Three lower bounds compared for an exponential well

(a) A particle in three dimensions has H = −∇² + V with V = −8e^(−r) (ħ²/2m = 1). E₀ is its lowest energy. Bound E₀ by a solvable potential, by a factorization and by Temple's inequality.
(b) As in (a), with V = −20e^(−r).

Bounds are rounded outwards (lower ones down, upper ones up), and energy variances are rounded up. Gaps, percentages and ratios of misses come from the rounded numbers as printed.

(a) The ground state has no node, so work among s states. On u = rψ, with u(0) = 0, H acts as −u″ + Vu. Put z = 1 − e^(−r) ∈ (0, 1), so that z′ = 1 − z and V = 8z − 8.

The Hulthén potential V₀ = −3/z has levels eₙ = −(3 + (n + 1)²)²/(2n + 2)² while (n + 1)² < 3, and a continuum from −3. Since
  z(V − V₀ − 7/4) = 3 − 39z/4 + 8z² = 8(z − 39/64)² + 15/512 ≥ 0
min–max gives E₀ ≥ −4 + 7/4 = −9/4.

For real W(r), integrating ‖u′ + Wu‖² by parts gives H = A†A + U, with A = d/dr + W and U = V + W′ − W² (it is enough to treat u that vanish near r = 0). As A†A ≥ 0, E₀ ≥ inf U, and a number lies under U if the difference can be written with no negative term. With W = a/z + bz, U = −(a² + a)/z² + a/z − 2ab + b − 8 + (8 − b)z − b²z², and inf U is largest near a = −0.707 and b = 2.05. For W = 2z − 2/(3z),
  W′ = 2/(3z²) − 2/(3z) + 2 − 2z and W² = 4/(9z²) − 8/3 + 4z²
  U = 2/(9z²) − 2/(3z) − 10/3 + 6z − 4z²
  z²(U + 167/90) = 2/9 − 2z/3 − 133z²/90 + 6z³ − 4z⁴ = (z − 2/5)²[(1 − z)(6/5 + 4z) + 83/450] + (4/225)(z − 1/5)² ≥ 0
so E₀ ≥ −167/90 > −1.8556.

Let E₁ be the bottom of the rest of the spectrum in this sector. The Hulthén potential V₀ = −5/z has levels eₙ = −(5 + (n + 1)²)²/(2n + 2)² while (n + 1)² < 5, and a continuum from −5. Since
  z(V − V₀ − 37/8) = 5 − 101z/8 + 8z² = 8(z − 101/128)² + 39/2048 ≥ 0
min–max gives E₁ ≥ −81/16 + 37/8 = −7/16 > −1/2. If E₁ ≥ ρ, then (H − E₀)(H − ρ) ≥ 0, so a state of mean energy η < ρ and variance σ² gives Temple's bounds η − σ²/(ρ − η) ≤ E₀ ≤ η.

For u = (1 + 7z/4)φ with φ = z e^(−r), (H + 1)u = (−1/(2z) + 13/2 − 20z + 14z²)φ. Averaging over the normalized φ², ⟨zⁿ⁺¹⟩/⟨zⁿ⟩ = (n + 3)/(n + 5), so ⟨1/z²⟩ = 6, ⟨1/z⟩ = 2, ⟨z⟩ = 3/5, ⟨z²⟩ = 2/5, ⟨z³⟩ = 2/7 and ⟨z⁴⟩ = 3/14. Then
  ‖u‖² = ⟨1 + 7z/2 + 49z²/16⟩ = 1 + 21/10 + 49/40 = 173/40
  (u, (H + 1)u) = ⟨−1/(2z) + 45/8 − 69z/8 − 21z² + 49z³/2⟩ = −1 + 45/8 − 207/40 − 42/5 + 7 = −39/20
  ‖(H + 1)u‖² = ⟨1/(4z²) − 13/(2z) + 249/4 − 274z + 582z² − 560z³ + 196z⁴⟩ = 3/2 − 13 + 249/4 − 822/5 + 1164/5 − 160 + 42 = 23/20
so η = −1 + (−39/20)/(173/40) = −251/173 and σ² = (23/20)/(173/40) − (78/173)² < 0.0627. Thus E₀ ≥ −251/173 − 0.0627/(−1/2 + 251/173) > −1.5169.

So −1.5169 ≤ E₀ ≤ −1.4508, a gap of 4.5% of the binding energy. Numerically (uncertified) E₀ ≈ −1.45735. On the same scale the lower bounds −2.2500, −1.8556 and −1.5169 miss it by 54%, 27% and 4.1%, and the upper by 0.45%. Here Temple's inequality comes 0.39825/0.05955 ≈ 6.7 times closer than the factorization.

(b) Put z = 1 − e^(−r) ∈ (0, 1), so that z′ = 1 − z and V = 20z − 20.

The Hulthén potential V₀ = −3/z has levels eₙ = −(3 + (n + 1)²)²/(2n + 2)² while (n + 1)² < 3, and a continuum from −3. Since
  z(V − V₀ + 23/5) = 3 − 77z/5 + 20z² = 20(z − 77/200)² + 71/2000 ≥ 0
min–max gives E₀ ≥ −4 − 23/5 = −43/5.

With W = a/z + bz + kz², U = −(a² + a)/z² + a/z − 2ab + b − 20 + (−2ak − b + 2k + 20)z − (b² + 2k)z² − 2bkz³ − k²z⁴, and inf U is largest near a = −0.896, b = 5.33 and k = −2.14. For W = −9/(10z) + 53z/10 − 2z²,
  W′ = 9/(10z²) − 9/(10z) + 53/10 − 93z/10 + 4z² and W² = 81/(100z²) − 477/50 + 18z/5 + 2809z²/100 − 106z³/5 + 4z⁴
  U = 9/(100z²) − 9/(10z) − 129/25 + 71z/10 − 2409z²/100 + 106z³/5 − 4z⁴
  z²(U + 4259/625) = 9/100 − 9z/10 + 1034z²/625 + 71z³/10 − 2409z⁴/100 + 106z⁵/5 − 4z⁶ = (z − 1/5)²[(z − 2/3)²[z(214/15 − 4z) + 223/50] + (1 − z)(713/2700 − z/4) + 1/270] + 3z/625 ≥ 0
so E₀ ≥ −4259/625 > −6.815.

The Hulthén potential V₀ = −9/z has levels eₙ = −(9 + (n + 1)²)²/(2n + 2)² while (n + 1)² < 9, and a continuum from −9. Since
  z(V − V₀ − 34/5) = 9 − 134z/5 + 20z² = 20(z − 67/100)² + 11/500 ≥ 0
min–max gives E₁ ≥ −169/16 + 34/5 = −301/80 > −19/5.

For u = (1 + 3z)φ with φ = z e^(−2r), (H + 7)u = (−1/z + 20 − 67z + 60z²)φ. Averaging over the normalized φ², ⟨zⁿ⁺¹⟩/⟨zⁿ⟩ = (n + 3)/(n + 7), so ⟨1/z²⟩ = 15, ⟨1/z⟩ = 3, ⟨z⟩ = 3/7, ⟨z²⟩ = 3/14, ⟨z³⟩ = 5/42 and ⟨z⁴⟩ = 1/14. Then
  ‖u‖² = ⟨1 + 6z + 9z²⟩ = 1 + 18/7 + 27/14 = 11/2
  (u, (H + 7)u) = ⟨−1/z + 17 − 7z − 141z² + 180z³⟩ = −3 + 17 − 3 − 423/14 + 150/7 = 31/14
  ‖(H + 7)u‖² = ⟨1/z² − 40/z + 534 − 2800z + 6889z² − 8040z³ + 3600z⁴⟩ = 15 − 120 + 534 − 1200 + 20667/14 − 6700/7 + 1800/7 = 73/14
so η = −7 + (31/14)/(11/2) = −508/77 and σ² = (73/14)/(11/2) − (31/77)² = 4660/5929. Thus E₀ ≥ −508/77 − (4660/5929)/(−19/5 + 508/77) = −7408/1077 > −6.879.

So −6.815 ≤ E₀ ≤ −6.597, a gap of 3.3% of the binding energy. Numerically (uncertified) E₀ ≈ −6.6241. On the same scale the lower bounds −8.600, −6.815 and −6.879 miss it by 30%, 2.9% and 3.8%, and the upper by 0.41%. Here the factorization comes 0.2549/0.1909 ≈ 1.3 times closer than Temple's inequality.